Ising model on the two-sublattice honeycomb lattice, with J₁, J₂, W and h

The infinite two-sublattice honeycomb lattice consists of the integer points (x, y) with x − y ≡ 1 (type A) or 2 (type B) mod 3, with metric R² = x² + xy + y². Each site has a spin σ = ±1, and H = Σ J σᵢσⱼ + Σ W σᵢσⱼσₖ − Σ h σᵢ, counting each pair once, with couplings labelled by symmetry class. W acts on every image of the triangle (1,0), (2,0), (0,1) (3/2 per site).

class | R² | example | pairs per site
1 | 1 | (1,0) to (0,1), A–B | 3/2
2 | 3 | (1,0) to (0,2), A–A | 3/2

Bound the ground-state energy per site, E₀, for (J₁, J₂, W, h) = (6, 2, −1, 14), (−10, 8, 1, 1) and (8, 6, 2, 1).

With spatial averages M = ⟨σ⟩, C = ⟨σᵢσⱼ⟩ and T = ⟨σᵢσⱼσₖ⟩, the energy per site is E = (3/2)J₁C₁ + (3/2)J₂C₂ + (3/2)WT − (1/2)hM_A − (1/2)hM_B. An inequality that holds in every state of a small cluster can be averaged over all the cluster's symmetry images. That makes it a linear constraint on these moments in any configuration, periodic or not. Below, a, b, c, … are the values on a cluster's sites, in order, and brackets give the classes of their pairs. Each step adds a constraint that the last optimum violates, and minimizes E again. The steps were picked from a wider search, with the final certificate known.

For (6, 2, −1, 14), E = −7M_A − 7M_B + 9C₁ + 3C₂ − (3/2)T. Term by term, E ≥ −55/2 at the moments (M_A, M_B, C₁, C₂, T) = (1, 1, −1, −1, 1).
On the pair a (1,0), b (0,1) [types AB; in class 1], L₁ = ⟨(1−a)(1−b)⟩ = 1 − M_A − M_B + C₁ ≥ 0. It was −2 at the last optimum; now linear programming gives E ≥ −27/2 at (1, −1, −1, −1, 1).
On (1,0), (0,2) [types AA; in class 2], L₂ = ⟨(1−a)(1−b)⟩ = 1 − 2M_A + C₂ ≥ 0. It was −2, but (0, 0, −1, −1, 1) still reaches −27/2.
On the triangle a (1,0), b (0,1), c (0,2) [types ABA; ab, bc in class 1; ac in 2], ⟨(a+b+c)²⟩ = 3 + 4C₁ + 2C₂ ≥ 1, as the sum is odd, so L₃ = 1 + 2C₁ + C₂ ≥ 0. It was −2; now E ≥ −23/2 at (0, 1, 0, −1, 1).
On (1,0), (−1,1), (0,2) [types AAA; all pairs in class 2], (a+b+c)² ≥ 1 gives L₄ = 1 + 3C₂ ≥ 0. It was −2; now E ≥ −61/6 at (1/3, 1/3, −1/3, −1/3, 1).
On (1,0), (2,0), (0,1) [types ABB], add these lines, whose means follow the arrows:
  −(b + c) → −2M_B
  ab + ac → 2C₁
  −2abc → −2T
Over 2³ states the least sum is −2, so L₅ = 1 − M_B + C₁ − T ≥ 0. It was −2/3; now E ≥ −55/6 at (1/3, 1/3, −1/3, −1/3, 1/3).
On the centred triangle a (1,0), b (−1,1), c (0,1), d (0,2) [types AABA; ac, bc, cd in 1; ab, ad, bd in 2], ⟨(a+b+c+d−1)²⟩ = 5 − 6M_A − 2M_B + 6C₁ + 6C₂ ≥ 1, so L₆ = 2 − 3M_A − M_B + 3C₁ + 3C₂ ≥ 0. It was −4/3; now E ≥ −49/6 at (−1/3, 1, −1/3, −1/3, −1/3).
The certificate is E + 49/6 = (17/4)L₁ + (1/4)L₃ + (3/2)L₅ + (11/12)L₆ + (1/3)(1 − M_B), in which no term is negative. From above, a search of periodic cells suggests σ = −1 only at (1,0), (0,2), with periods (3,0), (0,3) (6-site √3×√3 cell). Per cell 6 of 9 and 6 of 9 pairs are antiparallel, which matches the optimum, so E₀ = −49/6.
Relative to the ordering energy (a uniformly random configuration’s energy minus this one’s), 49/6, the gap went 237%, 65%, 65%, 41%, 24%, 12%, 0, and dropping one constraint reopens it to 69% (L₁), 4.1% (L₃), 24% (L₅) or 12% (L₆). For general couplings the multipliers are (3J₁ − 6J₂ + 3W + h)/4 on L₁, (3J₁ + 3W − h)/4 on L₃, −3W/2 on L₅, (6J₂ + h − 3J₁ − 3W)/12 on L₆ and (6J₂ + 6W + h − 3J₁)/6 on (1 − M_B). Varying h alone, the proof holds for 12 ≤ h ≤ 15. Below 12 the structure is beaten by σ = +1 on type A and σ = −1 on type B, with moments (1, −1, −1, 1, 1). Above 15 it is beaten by σ = −1 only at (1,0), with periods (3,0), (0,3) (6-site √3×√3 cell), with moments (1/3, 1, 1/3, −1/3, 1/3).

For (−10, 8, 1, 1), E = −(1/2)M_A − (1/2)M_B − 15C₁ + 12C₂ + (3/2)T. With L₁ to L₆, E ≥ −127/6 at (1/3, 1, 1, −1/3, −1).
On the sites of L₁, L₇ = ⟨(1+a)(1−b)⟩ = 1 + M_A − M_B − C₁ ≥ 0. It was −2/3; now E ≥ −125/6 at (1/3, 1/3, 1, −1/3, −1).
On the sites of L₃, (a−b+c)² ≥ 1 gives L₈ = 1 − 2C₁ + C₂ ≥ 0. It was −4/3; now E ≥ −67/6 at (1/3, 1, 1/3, −1/3, −1).
On the sites of L₅, add:
  −(b + c) → −2M_B
  −(ab + ac) → −2C₁
  2abc → 2T
Over 2³ states the least sum is −2, so L₉ = 1 − M_B − C₁ + T ≥ 0. It was −4/3; now E ≥ −21/2 at (1/3, −1/3, 1/3, −1/3, −1).
On the sites of L₆, ⟨(a+b−c+d−1)²⟩ = 5 − 6M_A + 2M_B − 6C₁ + 6C₂ ≥ 1, so L₁₀ = 2 − 3M_A + M_B − 3C₁ + 3C₂ ≥ 0. It was −4/3; now E ≥ −185/18 at (−1/9, −1/3, 1/3, −1/3, −1).
On the regular hexagon a (1,0), b (2,0), c (0,1), d (2,1), e (0,2), f (1,2) [types ABBAAB], add:
  2(a + d + e) → 6M_A
  −2(b + c + f) → −6M_B
  −2(ab + ac + bd + ce + df + ef) → −12C₁
  3(ad + ae + de) → 9C₂
  2(abc + bdf + cef) → 6T
Over 2⁶ states the least sum is −9, so L₁₁ = 3 + 2M_A − 2M_B − 4C₁ + 3C₂ + 2T ≥ 0. It was −8/9; now E ≥ −59/6 at (−1/3, −1, 1/3, −1/3, −1).
On a (1,−1), b (1,0), c (2,0), d (0,1), e (2,1), f (0,2), g (1,2) [types BABBAAB], add:
  4b + 3(e + f) → 10M_A
  −3(c + d) → −6M_B
  −3(bc + bd + ce + df + eg + fg) → −18C₁
  6(be + bf + ef) → 18C₂
  ac + ad − 2cd → 0, in a further class 2′, with R² = 3
  4bcd + 3(ceg + dfg) + abc + abd → 12T
Over 2⁷ states the least sum is −16, so L₁₂ = 8 + 5M_A − 3M_B − 9C₁ + 9C₂ + 6T ≥ 0. It was −8/3; now E ≥ −19/2 at (0, 0, 1/3, −1/3, −1/3).
The certificate is E + 19/2 = (7/8)L₄ + (21/4)L₈ + (5/8)L₁₀ + (3/8)L₁₁ + (1/8)L₁₂. Take σ = −1 only at (0,−1), (1,−1), (3,−1), (4,−1), (1,0), (2,0), (0,1), (0,2), (3,2), (−1,3), (−1,4), (0,4), with periods (6,0), (0,6) (24-site 2√3×2√3 cell). Per cell 12 of 36 and 24 of 36 pairs are antiparallel, which matches the optimum, so E₀ = −19/2.
Relative to the ordering energy, 19/2, the gap went 123%, 119%, 18%, 11%, 8.2%, 3.5%, 0, and dropping one constraint reopens it to 18% (L₄), 74% (L₈), 8.2% (L₁₀), 1.5% (L₁₁) or 3.5% (L₁₂). The simpler choice of σ = +1 only where 4x − y ≡ 1, 2, 13 mod 15 (10-site cell) has moments (−1/5, −3/5, 1/3, −1/3, −7/15), so the certificate's nonzero term is L₁₁ = 8/15, and it lies (3/8)·(8/15) = 1/5 above the lower bound.

For (8, 6, 2, 1), E = −(1/2)M_A − (1/2)M_B + 12C₁ + 9C₂ + 3T. With L₁ to L₁₂, E ≥ −91/9 at (−1/9, 1/3, −1/3, −1/3, −1).
On the sites of L₁₁, add:
  a + d + e → 3M_A
  ad + ae + de → 3C₂
  abc + bdf + cef → 3T
Over 2⁶ states the least sum is −3, so L₁₃ = 1 + M_A + C₂ + T ≥ 0. It was −4/9; now E ≥ −29/3 at (1/3, −1, −1/3, −1/3, −1).
On the sites of L₁₂, add:
  b + e + f → 3M_A
  c + d → 2M_B
  bc + bd + ce + df + eg + fg → 6C₁
  2(be + bf + ef) → 6C₂
  abc + abd + bcd + ceg + dfg → 5T
Over 2⁷ states the least sum is −6, so L₁₄ = 6 + 3M_A + 2M_B + 6C₁ + 6C₂ + 5T ≥ 0. It was −4; now E ≥ −62/7 at (−1/7, 5/7, −3/7, −1/7, −5/7).
The certificate is E + 62/7 = (4/7)L₁ + (97/28)L₃ + (5/7)L₆ + (29/28)L₁₃ + (11/28)L₁₄. Take σ = −1 only where 4x − y ≡ 1, 4, 7, 14, 16 mod 21 (14-site √7×√7 cell). Per cell 15 of 21 and 12 of 21 pairs are antiparallel, which matches the optimum, so E₀ = −62/7.
Relative to the ordering energy, 62/7, the gap went 14%, 9.1%, 0, and dropping one constraint reopens it to 28% (L₃), 7.6% (L₆), 0.78% (L₁₃) or 9.1% (L₁₄). Dropping just L₁ costs nothing. As C₁ = −3/7 + (2/7)L₁ + (5/14)L₃ − (1/7)L₆ − (5/14)L₁₃ + (1/14)L₁₄, any configuration within ε of E₀ has −3/7 − (10/29)ε ≤ C₁ ≤ −3/7 + (1/2)ε.

The searches whose results were kept took 0.8 s.